Local energies for hard-core bosons on a pentagonal bipyramid

The bonds ⟨ij⟩ are 1–2, 1–5, 1–6, 1–7, 2–3, 2–6, 2–7, 3–4, 3–6, 3–7, 4–5, 4–6, 4–7, 5–6, 5–7. N bosons, at most one to a site, have H = Σ [V nᵢnⱼ − t(bᵢ†bⱼ + bⱼ†bᵢ)]. Enclose the lowest eigenvalue E₀ for
  (a) N = 3; t = 2; V = 1
  (b) N = 3; t = 3; V = −2
  (c) N = 3; t = 2; V = −1

Bounds are rounded outwards (lower ones down, upper ones up). Percentages come from the rounded numbers as printed.

(a) No off-diagonal element is positive, so by Perron–Frobenius some ground state is nonnegative and has every symmetry. Up to the site permutations (1 2 3 4 5), (6 7) and (1 2)(3 5), the amplitudes (with their weights) are ψ₁ on 1110000 (5), ψ₂ on 1101000 (5), ψ₃ on 1100010 (10), ψ₄ on 1010010 (10), ψ₅ on 1000011 (5). The weight w counts the configurations that share an amplitude. H is symmetric for the squared norm Σ wψ², and ⟨H⟩ = Σ wψ(Hψ)/Σ wψ². On the amplitudes, H acts as
  (Hψ)₁ = 2ψ₁ − 4ψ₂ − 8ψ₃ − 4ψ₄
  (Hψ)₂ = −4ψ₁ − 3ψ₂ − 4ψ₃ − 8ψ₄
  (Hψ)₃ = −4ψ₁ − 2ψ₂ + 3ψ₃ − 4ψ₄ − 4ψ₅
  (Hψ)₄ = −2ψ₁ − 4ψ₂ − 4ψ₃ − 2ψ₄ − 4ψ₅
  (Hψ)₅ = −8ψ₃ − 8ψ₄ − 2ψ₅
The row sums are −14, −19, −11, −16, −18, so E₀ ≥ −19 (Gershgorin).

For any positive ψ, the lowest level is a weighted average of the entry-by-entry ratios Hψ/ψ, as the overlap of ψ with that nonnegative ground state shows. So the least ratio is a lower bound (Barta), while ⟨H⟩ is an upper bound. ψ = (4, 5, 3, 4, 4) gives Hψ = (−52, −75, −49, −64, −64), with ratios of about −13, −15, −16.33, −16, −16. The least gives E₀ ≥ −49/3 ≥ −16.3334, and ⟨H⟩ = (−1040 − 1875 − 1470 − 2560 − 1280)/(80 + 125 + 90 + 160 + 80) = −1645/107 ≤ −15.3738.

ψ = (10, 14, 9, 12, 13) gives Hψ = (−156, −214, −141, −188, −194), with ratios of about −15.6, −15.29, −15.67, −15.67, −14.92. The least gives E₀ ≥ −47/3 ≥ −15.6667, and ⟨H⟩ = (−7800 − 14980 − 12690 − 22560 − 12610)/(500 + 980 + 810 + 1440 + 845) ≤ −15.4404.

ψ = (64, 88, 57, 76, 79) gives Hψ = (−984, −1356, −881, −1176, −1222), with ratios of about −15.375, −15.41, −15.46, −15.47, −15.47. The least gives E₀ ≥ −294/19 ≥ −15.4737, and ⟨H⟩ = (−314880 − 596640 − 502170 − 893760 − 482690)/(20480 + 38720 + 32490 + 57760 + 31205) ≤ −15.4445.

Hence −15.4737 ≤ E₀ ≤ −15.4445, a gap of 0.18% of the trial energy's depth below the best unsymmetrized configuration (at 1). Numerically (uncertified) E₀ ≈ −15.4447, so the lower bound has over 99% of the slack.

(b) Now
  (Hψ)₁ = −4ψ₁ − 6ψ₂ − 12ψ₃ − 6ψ₄
  (Hψ)₂ = −6ψ₁ − 8ψ₂ − 6ψ₃ − 12ψ₄
  (Hψ)₃ = −6ψ₁ − 3ψ₂ − 6ψ₃ − 6ψ₄ − 6ψ₅
  (Hψ)₄ = −3ψ₁ − 6ψ₂ − 6ψ₃ − 10ψ₄ − 6ψ₅
  (Hψ)₅ = −12ψ₃ − 12ψ₄ − 10ψ₅
The row sums are −28, −32, −27, −31, −34, so E₀ ≥ −34.

ψ = (4, 5, 4, 5, 5) gives Hψ = (−124, −148, −123, −146, −158), with ratios −31, −29.6, −30.75, −29.2, −31.6. The least gives E₀ ≥ −158/5 = −31.6, and ⟨H⟩ = (−2480 − 3700 − 4920 − 7300 − 3950)/(80 + 125 + 160 + 250 + 125) = −2235/74 ≤ −30.2027.

ψ = (6, 7, 6, 7, 8) gives Hψ = (−180, −212, −183, −214, −236), with ratios of about −30, −30.29, −30.5, −30.57, −29.5. The least gives E₀ ≥ −214/7 ≥ −30.5715, and ⟨H⟩ = (−5400 − 7420 − 10980 − 14980 − 9440)/(180 + 245 + 360 + 490 + 320) = −9644/319 ≤ −30.2319.

ψ = (35, 41, 35, 41, 45) gives Hψ = (−1052, −1240, −1059, −1241, −1362), with ratios of about −30.06, −30.24, −30.26, −30.27, −30.27. The least gives E₀ ≥ −1241/41 ≥ −30.2683, and ⟨H⟩ = (−184100 − 254200 − 370650 − 508810 − 306450)/(6125 + 8405 + 12250 + 16810 + 10125) ≤ −30.2375.

Hence −30.2683 ≤ E₀ ≤ −30.2375, a gap of 0.13% of the trial energy's depth below the best unsymmetrized configuration (at −6). Numerically E₀ ≈ −30.2377, so the lower bound has over 99% of the slack.

(c) Now
  (Hψ)₁ = −2ψ₁ − 4ψ₂ − 8ψ₃ − 4ψ₄
  (Hψ)₂ = −4ψ₁ − 5ψ₂ − 4ψ₃ − 8ψ₄
  (Hψ)₃ = −4ψ₁ − 2ψ₂ − 3ψ₃ − 4ψ₄ − 4ψ₅
  (Hψ)₄ = −2ψ₁ − 4ψ₂ − 4ψ₃ − 6ψ₄ − 4ψ₅
  (Hψ)₅ = −8ψ₃ − 8ψ₄ − 6ψ₅
The row sums are −18, −21, −17, −20, −22, so E₀ ≥ −22.

ψ = (4, 5, 4, 5, 5) gives Hψ = (−80, −97, −78, −94, −102), with ratios −20, −19.4, −19.5, −18.8, −20.4. The least gives E₀ ≥ −102/5 = −20.4, and ⟨H⟩ = (−1600 − 2425 − 3120 − 4700 − 2550)/(80 + 125 + 160 + 250 + 125) = −2879/148 ≤ −19.4527.

ψ = (10, 12, 10, 12, 13) gives Hψ = (−196, −236, −194, −232, −254), with ratios of about −19.6, −19.67, −19.4, −19.33, −19.54. The least gives E₀ ≥ −59/3 ≥ −19.6667, and ⟨H⟩ = (−9800 − 14160 − 19400 − 27840 − 16510)/(500 + 720 + 1000 + 1440 + 845) ≤ −19.4694.

ψ = (67, 81, 66, 79, 86) gives Hψ = (−1302, −1569, −1288, −1540, −1676), with ratios of about −19.43, −19.37, −19.52, −19.49, −19.49. The least gives E₀ ≥ −644/33 ≥ −19.5152, and ⟨H⟩ = (−436170 − 635445 − 850080 − 1216600 − 720680)/(22445 + 32805 + 43560 + 62410 + 36980) ≤ −19.4701.

Hence −19.5152 ≤ E₀ ≤ −19.4701, a gap of 0.27% of the trial energy's depth below the best unsymmetrized configuration (at −3). Numerically E₀ ≈ −19.4703, so the lower bound has over 99% of the slack.